Bounds on the width of the lowest band of a planar rotor in the potential 6 cos 2φ + 3 cos 3φ − 8 cos 6φ

A planar rotor has H = (n − g)² + V in units of its rotational constant, with V = 6 cos 2φ + 3 cos 3φ − 8 cos 6φ and n = −i d/dφ on functions of period 2π. A flux of g quanta threads its ring. Bound the width of the lowest band, Δ, which is the ground energy at g = ½ minus that at g = 0.

Bounds, including derived ones, are rounded outwards (lower ones down, upper ones up). The relative width of Δ's interval comes from the printed numbers.

Gauging g away makes ψ periodic at g = 0 and antiperiodic at g = ½. Let E₀ be the lowest periodic level, and E₊ and E₋ the lowest even and odd antiperiodic ones, so that Δ = min(E₊, E₋) − E₀. In z = cos φ, V = −256z⁶ + 384z⁴ + 12z³ − 132z² − 9z + 2. Each of these states has the sign of a known function G, so μₜ = ∫zᵗ Gψ dφ are moments of a positive measure (Handy and Bessis). Write (H − E)Gh = GR, with primes for d/dz. Then ∫GRψ = 0 for h = zᵗ is their recursion, and their Hankel minors are nonnegative.
For E₀, with G = 1 and μ₀ = 1:
  R = (z² − 1)h″ + zh′ + (−256z⁶ + 384z⁴ + 12z³ − 132z² − 9z + 2 − E)h
  −256μₜ₊₆ + 384μₜ₊₄ + 12μₜ₊₃ − 132μₜ₊₂ − 9μₜ₊₁ + [(t² + 2) − E]μₜ − t(t − 1)μₜ₋₂ = 0
  μ₆ = (2 − E − 9μ₁ − 132μ₂ + 12μ₃ + 384μ₄)/256
  μ₇ = (3μ₁ − Eμ₁ − 9μ₂ − 132μ₃ + 12μ₄ + 384μ₅)/256
  μ₈ = (2 − 3E − 27μ₁ − 384μ₂ − 2Eμ₂ + 18μ₃ + 888μ₄ + 24μ₅)/512
  μ₄μ₆ − μ₅² = (2μ₄ − Eμ₄ − 9μ₁μ₄ − 132μ₂μ₄ + 12μ₃μ₄ + 384μ₄² − 256μ₅²)/256 ≥ 0
For E₊, with G = cos(φ/2) and μ₀ = 1:
  R = (z² − 1)h″ + (2z − 1)h′ + (−256z⁶ + 384z⁴ + 12z³ − 132z² − 9z + 2.25 − E)h
  −256μₜ₊₆ + 384μₜ₊₄ + 12μₜ₊₃ − 132μₜ₊₂ − 9μₜ₊₁ + [0.25(4t² + 4t + 9) − E]μₜ − tμₜ₋₁ − t(t − 1)μₜ₋₂ = 0
  μ₆ = (9 − 4E − 36μ₁ − 528μ₂ + 48μ₃ + 1536μ₄)/1024
  μ₇ = (−4 + 17μ₁ − 4Eμ₁ − 36μ₂ − 528μ₃ + 48μ₄ + 1536μ₅)/1024
  μ₈ = (11 − 12E − 124μ₁ − 1518μ₂ − 8Eμ₂ + 72μ₃ + 3552μ₄ + 96μ₅)/2048
  μ₄μ₆ − μ₅² = (9μ₄ − 4Eμ₄ − 36μ₁μ₄ − 528μ₂μ₄ + 48μ₃μ₄ + 1536μ₄² − 1024μ₅²)/1024 ≥ 0
For E₋, with G = sin(φ/2) and μ₀ = 1:
  R = (z² − 1)h″ + (2z + 1)h′ + (−256z⁶ + 384z⁴ + 12z³ − 132z² − 9z + 2.25 − E)h
  −256μₜ₊₆ + 384μₜ₊₄ + 12μₜ₊₃ − 132μₜ₊₂ − 9μₜ₊₁ + [0.25(4t² + 4t + 9) − E]μₜ + tμₜ₋₁ − t(t − 1)μₜ₋₂ = 0
  μ₆ = (9 − 4E − 36μ₁ − 528μ₂ + 48μ₃ + 1536μ₄)/1024
  μ₇ = (4 + 17μ₁ − 4Eμ₁ − 36μ₂ − 528μ₃ + 48μ₄ + 1536μ₅)/1024
  μ₈ = (11 − 12E − 92μ₁ − 1518μ₂ − 8Eμ₂ + 72μ₃ + 3552μ₄ + 96μ₅)/2048
  μ₄μ₆ − μ₅² = (9μ₄ − 4Eμ₄ − 36μ₁μ₄ − 528μ₂μ₄ + 48μ₃μ₄ + 1536μ₄² − 1024μ₅²)/1024 ≥ 0

An h with R > 0 contradicts this, and so excludes E. For G = 1 and E = −2,
  h = z⁸ − 0.3z⁷ − 3z⁶ + 0.2z⁵ + 2.85z⁴ + 0.4z³ − 0.6z² − 0.3z − 0.23
  h′ = 8z⁷ − 2.1z⁶ − 18z⁵ + z⁴ + 11.4z³ + 1.2z² − 1.2z − 0.3
  h″ = 56z⁶ − 12.6z⁵ − 90z⁴ + 4z³ + 34.2z² + 2.4z − 1.2
  R = −256z¹⁴ + 76.8z¹³ + 1152z¹² − 154.4z¹¹ − 2017.2z¹⁰ − 31z⁹ + 1717.1z⁸ + 249.3z⁷ − 720.72z⁶ − 182.45z⁵ + 130.68z⁴ + 43.44z³ − 5.94z² − 1.83z + 0.28
R is positive for −1 < z < 1. Here h changes sign at z ≈ −0.929 and 0.924. Kept only where h < 0, so that hR < 0, the test function is a trial state of energy below E, so E₀ < −2.
For G = cos(φ/2) and E = −7,
  h = z⁶ − 1.3z⁴ − 0.2z³ + 0.4z² + 0.1z + 0.13
  h′ = 6z⁵ − 5.2z³ − 0.6z² + 0.8z + 0.1
  h″ = 30z⁴ − 15.6z² − 1.2z + 0.8
  R = −256z¹² + 716.8z¹⁰ + 63.2z⁹ − 733.6z⁸ − 127z⁷ + 340.77z⁶ + 75.3z⁵ − 67.905z⁴ − 14.29z³ + 4.24z² + 0.355z + 0.3025
R is positive for −1 < z < 1, with minimum 0.016 at z ≈ 0.435. As h > 0 too, the local energy E + R/h exceeds E, and E₊ > −7 (Barta).
The table has the best bounds found as more moments are used, each with an exactly checked h. Diagonalization guides the search for E.

moments up to | E₀ | E₊ | E₋ | Δ | seconds
z⁶ | [−14.2, 11.7] | [−14.0, 12.0] | [−14.0, 11.9] | ≤ 26.1 | 0.1
z⁸ | [−13.1, 5.4] | [−12.5, 4.7] | [−12.1, 7.1] | ≤ 17.8 | 0.1
z¹⁰ | [−11.3, 4.6] | [−11.0, 4.6] | [−10.1, 3.7] | ≤ 15 | 0.1
z¹² | [−6.7, 1.2] | [−6.5, 0.5] | [−6.6, 1.3] | ≤ 7.2 | 0.1
z¹⁶ | [−5.2, −3.6] | [−5.2, −3.6] | [−4.85, −3.94] | ≤ 1.26 | 0.2
z²⁰ | [−4.50, −4.33] | [−4.454, −4.376] | [−4.423, −4.32] | ≤ 0.124 | 0.3
z²⁴ | [−4.4213, −4.4144] | [−4.4165, −4.4104] | [−4.3863, −4.3771] | ≤ 0.0109 | 0.4
z²⁸ | [−4.41816, −4.41757] | [−4.41372, −4.41321] | [−4.38170, −4.38146] | [0.00385, 0.00495] | 0.7
z³² | [−4.417875, −4.417850] | [−4.4134700, −4.4134615] | [−4.381587, −4.381572] | [0.0043800, 0.0044135] | 1
z⁴⁰ | [−4.41786249, −4.41786246] | [−4.41346562, −4.41346559] | [−4.38158004, −4.38158002] | [0.00439684, 0.00439690] | 2

The last interval for Δ has a width of 1.4×10⁻⁵ times its midpoint. At g = ½ the ground state is even about φ = 0 in this gauge, and the first excitation energy lies in [0.03188555, 0.03188560].

The same method gives Δ as the moment of inertia is scaled, with V and the unit of energy kept. The factor 3 was not tried, as diagonalization gives too small a Δ there.

factor | Δ
0.5 | [0.09885, 0.09902]
1 | [0.00439684, 0.00439690]
2 | [0.00001942, 0.00002003]